The Hartree–Fock weight in GeF₂, from energy moments

GeF₂ lies in the yz plane, with z pointing from Ge along the bisector of its two equal bonds. It has Ge–F = 1.76 Å and ∠FGeF = 97°. Ĥ is the Coulomb Hamiltonian of 16 electrons (34 more are frozen) in 11 orbitals: 5b₂² 10a₁² 6b₂² 11a₁² 4b₁² 2a₂² 7b₂² 12a₁² of Hartree–Fock (RHF) in cc-pVDZ, and the 3 virtual combinations closest to the STO-3G space. Its rounded integrals define a finite-basis problem, not the continuum one. Energies are in mEh, with totals counted from E(RHF) = −2274.289 Eh. The Fock levels are 5b₂ −1525 (88% on F), 10a₁ −749 (66% on F), 6b₂ −652 (87% on F), 11a₁ −640 (93% on F), 4b₁ −631 (91% on F), 2a₂ −607 (100% on F), 7b₂ −597 (100% on F), 12a₁ −433 (75% on Ge), 5b₁ 89 (91% on Ge), 8b₂ 285 (82% on Ge) and 13a₁ 342 (75% on Ge). Percentages are uncertified weights of orbitals on sets of like atoms and, below, of vectors in excitations i → a of the RHF determinant (only the largest are listed).

ψ is the lowest of 2351 ¹A₁ states (in C₂v), with energy E₀. Bound w = |⟨Φ|ψ⟩|², for the RHF determinant Φ, from its Lanczos coefficients a_k (diagonal) and b_k, which encode its energy moments, and a sharp floor under the second level. Bounds are rounded outwards. Widths are taken from the printed bounds; other table entries, intermediate steps and diagnostics use unrounded values.

As exceptions, (V/D)², the share of the variance and the share of the slack come from the printed numbers.

The second ¹A₁ level (78% 4b₁ → 5b₁), rounded down, is β = 329. A verified Cholesky factorization of Ĥ − β plus a rank-one term proves that only ψ lies below it (this step needs the whole matrix, and is not timed below). So w is Φ's whole weight below 329. These are the heaviest excitations in ψ, each with the norm V and mean energy D of its part of ĤΦ, and the first-order weight (V/D)² (all uncertified):
excitation | coupling V | energy D | (V/D)² | weight in ψ
12a₁² → 5b₁² | 58 | 520 | 0.012 | 0.0090
12a₁² → 8b₂² | 70 | 895 | 0.0061 | 0.0046
10a₁ 12a₁ → 5b₁² | 51 | 870 | 0.0034 | 0.0037
4b₁ → 5b₁ | 0 | – | 0 | 0.0028
6b₂ 12a₁ → 8b₂ 13a₁ | 54 | 1151 | 0.0022 | 0.0021

Their V² make up 20% of the variance, b₁² = 260.53². With a₁ = 0, Cantelli's inequality gives w ≥ 329²/(329² + 260.53²) ≈ 0.614. Next, a₂ = 1618.07, so the Ritz values are 809.035 ∓ √(809.035² + 260.53²) = −40.91 and 1658.98. As E₀ is below the first, averaging (Ĥ − 1658.98)² in Φ gives w ≤ (260.53² + 1658.98²)/1699.89² ≈ 0.976 (Gauss). For the other side, the pivots of the Lanczos matrix minus β start from d₁ = −329, with d₂ = 1618.07 − 329 + 260.53²/329 = 1495.4. Closing the chain with a* = β + b₂²/d₂ = 329 + 863.25²/1495.4 = 827.3 makes β an eigenvalue, with the levels −77.8, 329 and 2194.2 (Gauss–Radau) and the lowest eigenvector (1, −0.2986, 0.2848). No spectrum with these moments has less weight below β (Chebyshev–Markov–Stieltjes), so w ≥ 1/(1 + 0.2986² + 0.2848²) ≈ 0.854.

Repeating this for 10 steps (22 ms to find a_k and b_k), the lowest levels also enclose E₀ (Lehmann, Ritz). The last column uses the uncertified w = 0.95015:
k | a_k | b_k | d_k | a* | E₀ ≥ | E₀ ≤ | w ≥ | w ≤ | width/(1 − w)
1 | 0 | 261 | −329 | 123 | −206.4 | 0 | 0.614 | 1 | 7.7
2 | 1618 | 863 | 1495 | 827 | −77.8 | −40.9 | 0.854 | 0.976 | 2.4
3 | 2936 | 1647 | 2109 | 1615 | −59.8 | −47.9 | 0.914 | 0.965 | 1.0
4 | 4295 | 2409 | 2680 | 2495 | −55.2 | −50.1 | 0.933 | 0.959 | 0.52
5 | 5527 | 2925 | 3032 | 3151 | −53.7 | −51.2 | 0.941 | 0.956 | 0.30
6 | 6484 | 3093 | 3334 | 3199 | −53.0 | −51.7 | 0.9454 | 0.9532 | 0.16
7 | 6503 | 2197 | 3304 | 1790 | −52.46 | −52.02 | 0.9485 | 0.9518 | 0.066
8 | 4272 | 2859 | 2482 | 3623 | −52.35 | −52.12 | 0.9493 | 0.9512 | 0.038
9 | 6523 | 2852 | 2900 | 3134 | −52.30 | −52.18 | 0.94976 | 0.95074 | 0.020
10 | 5634 | 2515 | 2501 | 2858 | −52.269 | −52.220 | 0.94996 | 0.95047 | 0.010

At k = 3, 71% of the slack is in the lower bound, whose spectrum puts 0.066 at 329. The true second level has 0.0039, and the heaviest excited levels have 0.0039 at 329 (78% 4b₁ → 5b₁), 0.0028 at 671 (38% 10a₁ → 13a₁) and 0.0064 at 685 (38% 2a₂ 12a₁ → 5b₁ 8b₂), uncertified. Lowering β to 138 or 24 would leave w ≥ 0.808 or 0.435. Knowing E₀ = −52.25 would give Eckart's w ≥ 329/381.25 ≈ 0.862, and Gordon's w ≤ 1/(1 + (52.25/260.53)²) ≈ 0.962, and then [0.934, 0.955] at k = 2, [0.9452, 0.9522] at k = 3 and [0.9480, 0.9511] at k = 4.

Varying Ge–F, with new orbitals each time:
Ge–F | b₁ | a₂ | b₂ | β | w ≥ (Cantelli) | w at k = 2 | w later | heaviest excitation
1.76 Å | 261 | 1618 | 863 | 329 | 0.614 | [0.854, 0.976] | [0.9485, 0.9518] at k = 7 | 0.90% 12a₁² → 5b₁²
2.10 Å | 249 | 1246 | 741 | 184 | 0.353 | [0.699, 0.965] | [0.9232, 0.9266] at k = 9 | 0.70% 10a₁ 12a₁ → 5b₁²
2.40 Å | 238 | 1022 | 633 | 96 | 0.140 | [0.503, 0.954] | [0.8917, 0.8956] at k = 11 | 1.6% 7b₂ 12a₁ → 8b₂ 13a₁

So w falls at each step from 1.76 Å to 2.40 Å.